Weighted cluster bounds for the two-orbital Hubbard model on the cross-linked ladder at n = 8/3

Spin-½ electrons move on an infinite one-dimensional lattice with sites A and B in each cell. Each site i also has a second orbital, labelled i′. Each cell's bonds, with the far end's cell offset in brackets, are of three types:
  α (legs): A–A(1), B–B(1), with t = 1, t′ = 0.5
  β (rungs): A–B, with t = 1.5, t′ = 0.75
  γ (diagonals): A–B(1), B–A(1), with t = 0.5, t′ = 0.25
Each site has five bonds.

  H = Σ_bonds [−t T_ij − t′ T_i′j′] + Σ_sites [U d_i + U₂ d_i′ + ε′ n_i′ + U′ n_i n_i′],

with T_ij = Σ_σ (c†_iσ c_jσ + h.c.), n_i = n_i↑ + n_i↓ and d_i = n_i↑ n_i↓. Here U = 8, U₂ = 8, ε′ = 1 and U′ = 8. There are n = 8/3 electrons per site, or 16/3 per cell, and e is the ground-state energy per site. How well do clusters of 2 to 4 sites bound e from below?

Bounds are rounded outwards (lower ones down, upper ones up), and levels are rounded down unless marked “about”. Unless stated otherwise, gaps and percentages come from the printed numbers.

Single bonds. Sharing each site's terms equally among its bonds writes H − μ Σ (n_i + n_i′), with μ = 19.2, as a sum of two-site operators h.
  α, 2 per cell: h = −T_12 − 0.5 T_1′2′ + 1.6(d_1 + d_1′ + d_2 + d_2′) + 1.6(n_1 n_1′ + n_2 n_2′) − 3.64(n_1′ + n_2′) − 3.84(n_1 + n_2). With N = 0 to 8 electrons the lowest levels are 0, −4.84, −6.88 − 0.4√29 ≥ −9.0341, −11.7870, −13.7850, −14.2670, −11.84 − 0.4√29 ≥ −13.9941, −12.68 and −10.72.
  β, 1 per cell: h = −1.5 T_12 − 0.75 T_1′2′ + 1.6(d_1 + d_1′ + d_2 + d_2′) + 1.6(n_1 n_1′ + n_2 n_2′) − 3.64(n_1′ + n_2′) − 3.84(n_1 + n_2). The levels are 0, −5.34, −6.88 − 0.2√241 ≥ −9.9849, −12.9531, −15.1630, −15.4331, −11.84 − 0.2√241 ≥ −14.9449, −13.18 and −10.72.
  γ, 2 per cell: h = −0.5 T_12 − 0.25 T_1′2′ + 1.6(d_1 + d_1′ + d_2 + d_2′) + 1.6(n_1 n_1′ + n_2 n_2′) − 3.64(n_1′ + n_2′) − 3.84(n_1 + n_2). The levels are 0, −4.34, −6.88 − 0.2√41 ≥ −8.1607, −10.6829, −12.5107, −13.1629, −12.24 − 0.1√89 ≥ −13.1834, −12.18 and −10.72.
A cell has ⟨Σ (n_i + n_i′)⟩ = 16/3, so e ≥ [2 × (−14.267) − 15.4331 + 2 × (−13.1834) + 19.2 × 16/3]/2 ≥ 16.0330.

Upper bounds come from trial states. Uncorrelated sites, filled at random so as to minimize just the on-site terms, have energy 58/3. A Hartree–Fock state (local spins up to 0.48 per orbital, a net spin of 0.17 per site) gives e ≤ 18.8829. Matrix-product states of bond dimension 16, 40 and 100 give e ≤ 18.7265, 18.6936 and 18.6796. A gap is the distance from a lower bound to 18.6796, relative to the energy 58/3 − 18.6796 ≈ 0.6537 gained over the uncorrelated sites.

Anderson's clusters. Averaging a ground state over the lattice's symmetries keeps its energy and gives equivalent terms equal means. All sites are equivalent. So if a cluster operator h has the same total coefficient, for each type of term, as one cell of H − μ Σ (n_i + n_i′), then 2e − (16/3)μ = ⟨h⟩, which is at least the lowest level λ of h over all sectors of particle number and Sᶻ. Each bound has its own best μ, and a cluster's means refer to a mixture of the lowest states of h with the right density. The table gives the lower bound on e when each total is shared equally, and when the shares are optimized. Sites are named by position, so B1 is site B of cell 1.
row | sites | shape | bonds | largest sector | equal weights | optimized | gap | seconds
(a) | A0 B0 A1 | triangle | 1α 1β 1γ | 400 | 17.8769 | 18.2053 | 73% | 2
(b) | A0 B0 A1 B1 | complete graph | 2α 2β 2γ | 4900 | 18.4550 | 18.4550 | 34% | 3

Number the sites as listed, from 1. Row (a) has bonds α 13, β 12, γ 23. In its certificate, at μ = 18.67, h is the sum over rows of the coefficient times the average of the operators.
operators | equal share | mean at equal shares (uncertified) | optimized coefficient, rounded
d_i, total 16:
  d_1 | 1/3 | 0.17 | 10.26
  d_2 | 1/3 | 0.90 | 1.56
  d_3 | 1/3 | 0.32 | 4.18
d_i′, total 16:
  d_1′ | 1/3 | 0.57 | 10.43
  d_2′ | 1/3 | 0.03 | 1.23
  d_3′ | 1/3 | 0.42 | 4.34
n_i n_i′, total 16:
  n_1 n_1′ | 1/3 | 1.27 | 10.42
  n_2 n_2′ | 1/3 | 1.92 | 1.42
  n_3 n_3′ | 1/3 | 1.49 | 4.16
n_i′, total −35.34:
  n_1′ | 1/3 | 1.56 | −22.75
  n_2′ | 1/3 | 1.02 | −3.16
  n_3′ | 1/3 | 1.41 | −9.43
n_i, total −37.34:
  n_1 | 1/3 | 0.92 | −23.69
  n_2 | 1/3 | 1.90 | −3.75
  n_3 | 1/3 | 1.18 | −9.9
The terms that leave no choice add −2 T_13 − T_1′3′ − 1.5 T_12 − 0.75 T_1′2′ − T_23 − 0.5 T_2′3′.
With 0, 1, 2, … electrons the lowest levels are about 0.00, −24.10, −39.30, −49.03, −55.92, −59.36, −61.71, −62.99, −63.168, −63.00, −61.72, −58.12, −49.36. The proved minimum gives e ≥ [−63.1681 + 18.67 × 16/3]/2 ≥ 18.2026. A separate certificate, not shown, has less rounded coefficients, and its own minimum over all particle numbers gives 18.2053. Equal weights let ⟨n_2⟩ exceed ⟨n_1⟩ by 0.98, and the optimum brings both to about 1.30.

Reweighting (a) gains 0.3284, or 41% of its gap at equal weights. By the unrounded bounds of separate runs, reweighting only n_i′ with n_i gives 73% of that gain, only d_i with d_i′ gives 52% and only n_i n_i′ gives 28%. Reweighting all but n_i′ with n_i gives 72%, all but d_i with d_i′ gives 76% and all but n_i n_i′ gives 77%.

The gap 0.4743 of (a) splits among the terms of H by the difference of their uncertified means:
term | coefficient per site | mean in the bound | in the best trial state | part of the gap
T_ij on α bonds | −1 | 0.94092 | 0.42577 | 0.515
T_i′j′ on α bonds | −0.5 | 0.60770 | 0.18894 | 0.209
T_ij on β bonds | −0.75 | 0.80450 | 0.57926 | 0.169
T_i′j′ on β bonds | −0.375 | 0.52094 | 0.96954 | −0.168
T_ij on γ bonds | −0.5 | −0.00968 | −0.40399 | 0.197
T_i′j′ on γ bonds | −0.25 | 0.26392 | 0.00950 | 0.064
d_i | 8 | 0.40865 | 0.67089 | 2.098
d_i′ | 8 | 0.38920 | 0.06841 | −2.566
n_i n_i′ | 8 | 1.56993 | 1.61048 | 0.324
n_i′ | 1 | 1.36777 | 1.00000 | −0.368

Result: 18.4550 ≤ e ≤ 18.6796, a gap of 34%. The lower bound comes from row (b), by a separate certificate that is not shown. The best mean-field energy found, 18.8829, is too high by 0.2033 to 0.4279.